A donor in a parabolic dot and a magnetic field

The confinement has ω_x = 0.25, ω_y = 0.25 and ω_z = 0.25, and B = 0.25 lies along z. In effective atomic units and without spin, H = ½(p + A)² + 0.03125x² + 0.03125y² + 0.03125z² − 1/r, with A = (−0.125y, 0.125x, 0). Enclose E, the lowest level with L_z = m = −2 and odd parity under z → −z, in the 3D continuum.

Bounds, including intermediate ones, are rounded outwards (lower ones down, upper ones up), and each ε up to which W ≥ 0 is proved is rounded down. Gaps and percentages come from the printed numbers.

In this sector H = H₀ − 1/r with H₀ = ½p² + (5/128)ρ² + 0.03125z² − 0.25, where ρ² = x² + y². Its transverse frequency is 0.2795. Its spectrum in the sector starts at E₀ = 3·0.2795 + 1.5·0.25 − 0.25 ≈ 0.9635.

Dropping the harmonic terms leaves the Coulomb level n = 4, so E ≥ −1/32 − 0.25. By the diamagnetic inequality in the half-space z > 0, 0.225(p + A)² − 1/r ≥ −0.125/0.45. The rest of H is at least 0.7338, so E ≥ 0.4560. The tangent (5/128)ρ² ≥ 0.5446 − 1.89875/ρ² turns |m| = 2 into 0.45 and n into 2.45, so dropping the well in z, E ≥ 0.2113. Giving 0.105p² to the attraction puts its level n = 4 at −0.03125/0.21. Then H₀ − 0.105p² starts at 1.21353·√0.79 − 0.25 ≥ 0.8286. Together, E ≥ 0.6797. From above, the trial function r³ e^(−λr) with nℓ = 4f has ⟨H⟩ = 0.5λ² − 0.25λ − 0.25 + 0.8203125/λ², and λ = 1.2 gives E ≤ 0.7397.

To prove E ≥ ε, show that H − ε has no negative eigenvalue. For a share t of the kinetic energy, write H − ε = [t(p² + λ²)/2 − 1/r] + W. The bracket is diagonal in the Sturmians, which are Coulomb functions with the common exponent λ and ⟨1/r⟩ = 1. Its entries are tλn − 1, with n = radial nodes + ℓ + 1, so only the first few are negative. If W ≥ 0, then W ≥ WP(PWP)⁻¹PW for any projector P (Aronszajn), and with P on a few Sturmians that leaves a finite matrix. For one function φ, with w = ⟨s, Wφ⟩ on each Sturmian s, the determinant changes sign, so that one negative eigenvalue is lifted, if ⟨φ, Wφ⟩ + Σw²/(tλn − 1) < 0. Sturmians left out of a table have w = 0.

Take t = 0.187, λ = 1.3 and ε = 0.6861. Then H₀ − 0.0935p² starts at 1.21353·√0.813 − 0.25 ≥ 0.84419. That is at least ε + tλ²/2 = 0.844115, so W ≥ 0. For the single Sturmian φ with nℓ = 4f,
  Wφ = [4.2276/r − 1.7811 + (5/128)ρ² + 0.03125z²]φ.
The table has each operator's element between s and φ at λ = 1. By scaling, w is their sum with the weights −1.7811/1.3 ≈ −1.37008, 0.0390625/1.3³ ≈ 0.0177799 and 0.03125/1.3³ ≈ 0.0142239, plus 4.2276 for s = φ.
s (nℓ) | overlap | ρ² | z² | w | tλn − 1 | w²/(tλn − 1)
4f | 4 | 60 | 30 | 0.2408 | −0.0276 | −2.101
5f | −√2 | −45√2 | −45√2/2 | 0.3535 | 0.2155 | 0.5799
6f | 0 | 30 | 15 | 0.7468 | 0.4586 | 1.216
6h | 0 | −12√5 | 12√5 | −0.09542 | 0.4586 | 0.01985
7f | 0 | −√30 | −√30/2 | −0.1363 | 0.7017 | 0.02648
7h | 0 | 2√15 | −2√15 | 0.02754 | 0.7017 | 0.0011
The last column and ⟨φ, Wφ⟩ = 0.2408 add up to −0.017 < 0. That lifts the bracket's only negative entry, so E ≥ 0.6861.

Now P takes all Sturmians with n ≤ N. The upper bound is Rayleigh–Ritz's in the same shells, with its own λ, and both are checked in interval arithmetic.
N | functions | λ | t | lower | upper | gap/binding | seconds, given λ
4 | 1 | 1.3 | 0.187 | 0.6861 | 0.740 | 0.19 | 0.02
5 | 2 | 1.7 | 0.1336 | 0.6863 | 0.702 | 0.057 | 0.01
6 | 4 | 1.4 | 0.1712 | 0.68685 | 0.6919 | 0.018 | 0.02
8 | 9 | 1.4 | 0.1712 | 0.686998 | 0.68749 | 0.0018 | 0.02
10 | 16 | 2 | 0.1054 | 0.686992 | 0.687061 | 2.5e-4 | 0.02
13 | 30 | 2.5 | 0.07386 | 0.6870118 | 0.68701467 | 1.0e-5 | 0.02
17 | 56 | 2.5 | 0.073 | 0.6870144135 | 0.6870144222 | 3.1e-8 | 0.02
λ and t are only roughly tuned in each row, so a row can do worse than an earlier bound. With E₀ ≈ 0.96352549156, the binding energy obeys 0.2765110693 ≤ E₀ − E ≤ 0.2765110781, and relative gaps use its lower end. The earlier lower bounds fall short of the best upper one by 350% (free atom), 84% (diamagnetic inequality), 172% (tangent), 2.6% (shared kinetic energy) and 0.33% (one-function projection).

Keeping only the lowest angular momenta, at N = 13 and the same λ, with t searched afresh:
max ℓ | its weight in ψ at N = 17 (uncertified) | lower | upper
3 | 0.9979 | 0.68688 | 0.6882
5 | 0.0020 | 0.687004 | 0.6870180
7 | 2.9e-6 | 0.6870117 | 0.68701468
9 | 3.5e-9 | 0.6870118 | 0.68701467

At N = 13 and λ = 2.5, a small t leaves more Sturmians with tλn < 1, and a large t makes W ≥ 0 fail sooner:
t | 1/(tλ) | W ≥ 0 is proved up to ε = | lower
0.007 | 57.1 | 0.9373 | none found
0.02 | 20.0 | 0.8888 | none found
0.04 | 10.0 | 0.8140 | 0.687000
0.07386 | 5.42 | 0.68703 | 0.6870118
0.14 | 2.86 | 0.4378 | 0.437

The best Ritz function's moments (uncertified), with the first trial's in brackets, are ⟨1/r⟩ ≈ 0.286 (0.300), ⟨ρ²⟩ ≈ 9.61 (10.4) and ⟨z²⟩ ≈ 5.26 (5.21).

Other levels, bounded the same way:
sector | level | lower | upper | level − E ≥ | ≤
m = 0, even in z | 1 | −0.41172 | −0.41169 | −1.09874 | −1.09870
m = 0, odd in z | 1 | 0.22785 | 0.22786 | −0.45917 | −0.45915
m = −1, even in z | 1 | 0.12383 | 0.12384 | −0.56319 | −0.56317

Varying B:
B | E₀ | binding at least | at most
0.0875 | 1.049 | 0.26814 | 0.26816
0.175 | 0.9946 | 0.27182 | 0.27183
0.25 | 0.9635 | 0.27651 | 0.27652
0.35 | 0.9405 | 0.28424 | 0.28426